Moment hierarchy for the spin-1/2 Heisenberg model on the Lieb lattice

Spins 1/2 sit on the infinite Lieb lattice (a square lattice with an extra site on every bond). Its 2D cell has three sites (A, B1, B2), and B1(0,1) is B1 shifted by (0,1) cells. Each cell's four bonds are equivalent, with J = 1: A–B1, A–B1(0,1), A–B2, A–B2(1,0).
H = Σ J Sᵢ·Sⱼ counts each bond once, with ħ = 1. Bound the ground-state energy per site, e.

Bounds and proved ranges are rounded outwards (lower ends down, upper ends up), and a tiny safety margin can shift even round values. Gaps and percentages come from the printed numbers.

Let c be the mean of ⟨S·S⟩ over the bonds. Then e = (4/3)c. Squares give a first bound. Their four-spin terms cancel by S×S = iS, and an unbonded pair is given its extreme S·S.
Let S be A's spin, and L the sum over B1, B1(0,1), B2, B2(1,0). For U = −3S − 0.5 L + iS×L and V = 1.5 + S·L,
  0 ≤ U†·U + V² = 9 + 10S·L + L².
On average S·L = 4c and L² ≤ 6, so 40c ≥ −15.
Multiplying by 1/30 gives e ≥ −0.5000.

Any state bounds e from above. These repeat a unit along the given cell vectors, perhaps with commuting or disjoint gates on top, so that interval arithmetic can evaluate them on the infinite lattice.
optimized unit | repeated by | e ≤
three unentangled spins | (1,0) (0,1) | −0.3333
three spins with 4 commuting gates exp(−iθSᶻSᶻ), one a bond, in local axes | (1,0) (0,1) | −0.4619
one 12-site cluster | (2,0) (1,−2) | −0.4427
one 16-site and one 8-site cluster joined by six 4-site gates | (2,2) (2,−2) | −0.4733

The matrix ⟨P†Q⟩ over any list of operators is positive semidefinite in every state. A ground state averaged over symmetries keeps its energy, so entries can be equated under translations and 8 point operations, and many vanish or coincide by spin symmetries and time reversal. Optimizing over the remaining entries, or moments, is a semidefinite program, whose dual certificate is verified in interval arithmetic. Lists are centred on A and B1, with 1 included, and reach is the sum of an operator's sites' distances from the centre, in bonds. For example, with A, B1, B2 as sites 0 to 2, the matrix's real part, summed over components, includes
P \ Q | S₀ | S₁ | S₂ | iS₀×S₁ | iS₀×S₂
S₀ | 3/4 | c | c | −c | −c
S₁ | c | 3/4 | ⟨S₁·S₂⟩ | c | 0
S₂ | c | ⟨S₁·S₂⟩ | 3/4 | 0 | c
iS₀×S₁ | −c | c | 0 | 3/8 − (1/2)c | (1/2)⟨S₁·S₂⟩
iS₀×S₂ | −c | 0 | c | (1/2)⟨S₁·S₂⟩ | 3/8 − (1/2)c

rung | operators added (how many at each centre) | moments | e ≥ | relative gap to −0.4733 | seconds
1 | Sᵢ to reach 1 (5+3) | 4 | −1.0001 | 111% | <0.1
2 | Sᵢ to reach 8 (105+111) | 123 | −1.0001 | 111% | 0.2
3 | Sᵢ·Sⱼ on bonds to reach 11 (72+72) | 217 | −0.6667 | 41% | 0.5
4 | Sᵢ×Sⱼ on bonds to reach 11 (72+72) | 405 | −0.5153 | 8.9% | 2
5 | rank-2 SᵢSⱼ on bonds to reach 11 (72+72) | 405 | −0.5153 | 8.9% | 2
6 | products of spins two steps apart to reach 4 (66+57) | 875 | −0.4894 | 3.4% | 3
7 | three-spin products to reach 5 (40+52) | 1383 | −0.4819 | 1.8% | 4
8 | Sᵢ·Sⱼ on bonds to reach 15 (128+128); Sᵢ×Sⱼ on bonds to reach 15 (128+128); rank-2 SᵢSⱼ on bonds to reach 15 (128+128); products of spins two steps apart to reach 10 (366+333); three-spin products to reach 10 (200+156) | 4183 | −0.4814 | 1.7% | 66
Rank 2 is the symmetric traceless part of the tensor product, and pairs two steps apart get all three products. Three-spin products live on connected triples, as Sᵢ(Sⱼ·Sₖ) and Sᵢ·(Sⱼ×Sₖ). The levels of a four-arm star require 4c ≥ −1.5, but rungs 1, 2, 3, 4 and 5 have −3.000, −3.000, −2.000, −1.546 and −1.546. Rung 6 has −1.468.

Starting from rung 7's −0.4819, each group of operators is either dropped or extended by one shell, and the extensions' gains were used to choose rung 8:
operators | e ≥ if dropped | next reach (how many) | moments | e ≥ if extended
Sᵢ | −0.4842 | not run | – | –
Sᵢ·Sⱼ on bonds | −0.4820 | 13 (100+94) | 1452 | −0.4819
Sᵢ×Sⱼ on bonds | −0.4900 | 13 (100+94) | 1520 | −0.4819
rank-2 SᵢSⱼ on bonds | −0.4819 | 13 (100+94) | 1589 | −0.4819
products of spins two steps apart | −0.4834 | 6 (150+117) | 1668 | −0.4817
three-spin products | −0.4894 | 6 (88+76) | 1763 | −0.4817
Dropping Sᵢ×Sⱼ on bonds costs most, 0.0081 or 94% of that rung's gap. Adding Sᵢ·Sⱼ on bonds gained 0.3334 at first, but only 0.0001 of that is lost by dropping them now.

Rung 8 raises the −0.5000 worked out above to −0.4814, with a separate certificate that isn't printed. So −0.4814 ≤ e ≤ −0.4733, which is 0.1400 to 0.1481 below the unentangled state's −0.3333. Quantum Monte Carlo on 972 sites at temperature 1/40 gives an uncertified −0.4753 ± 0.0001, 75% of the way from the lower bound to the upper. Minimizing and maximizing a mean under rung 7 and e ≤ −0.4733 bounds it too.
symmetry-averaged mean | rung 8, uncertified | proved range
S·S on A–A(1,0) (2 steps) | 0.158 | 0.103 to 0.203
S·S on A–B1(1,0) (3 steps) | −0.162 | −0.220 to −0.083
S·S on A–B1(0,−1) (3 steps) | −0.161 | −0.234 to −0.062
S·S on A–A(1,1) (4 steps) | 0.127 | 0.011 to 0.209
S·S on A–A(2,0) (4 steps) | 0.120 | −0.024 to 0.216

At other values of the spin S, rung 7 and a state with commuting gates, its repeating unit and angles chosen afresh for each row, give these bounds, beside the rung's uncertified means, all divided by S²:
S | e/S² ≥ | e/S² ≤ | relative gap | c | S·S on A–A(1,0)
1 | −1.6234 | −1.5732 | 3.2% | −1.22 | 0.77
3/2 | −1.5233 | −1.4894 | 2.3% | −1.14 | 0.84
2 | −1.4743 | −1.4489 | 1.8% | −1.11 | 0.88
5/2 | −1.4454 | −1.4251 | 1.4% | −1.08 | 0.90
3 | −1.4263 | −1.4094 | 1.2% | −1.07 | 0.91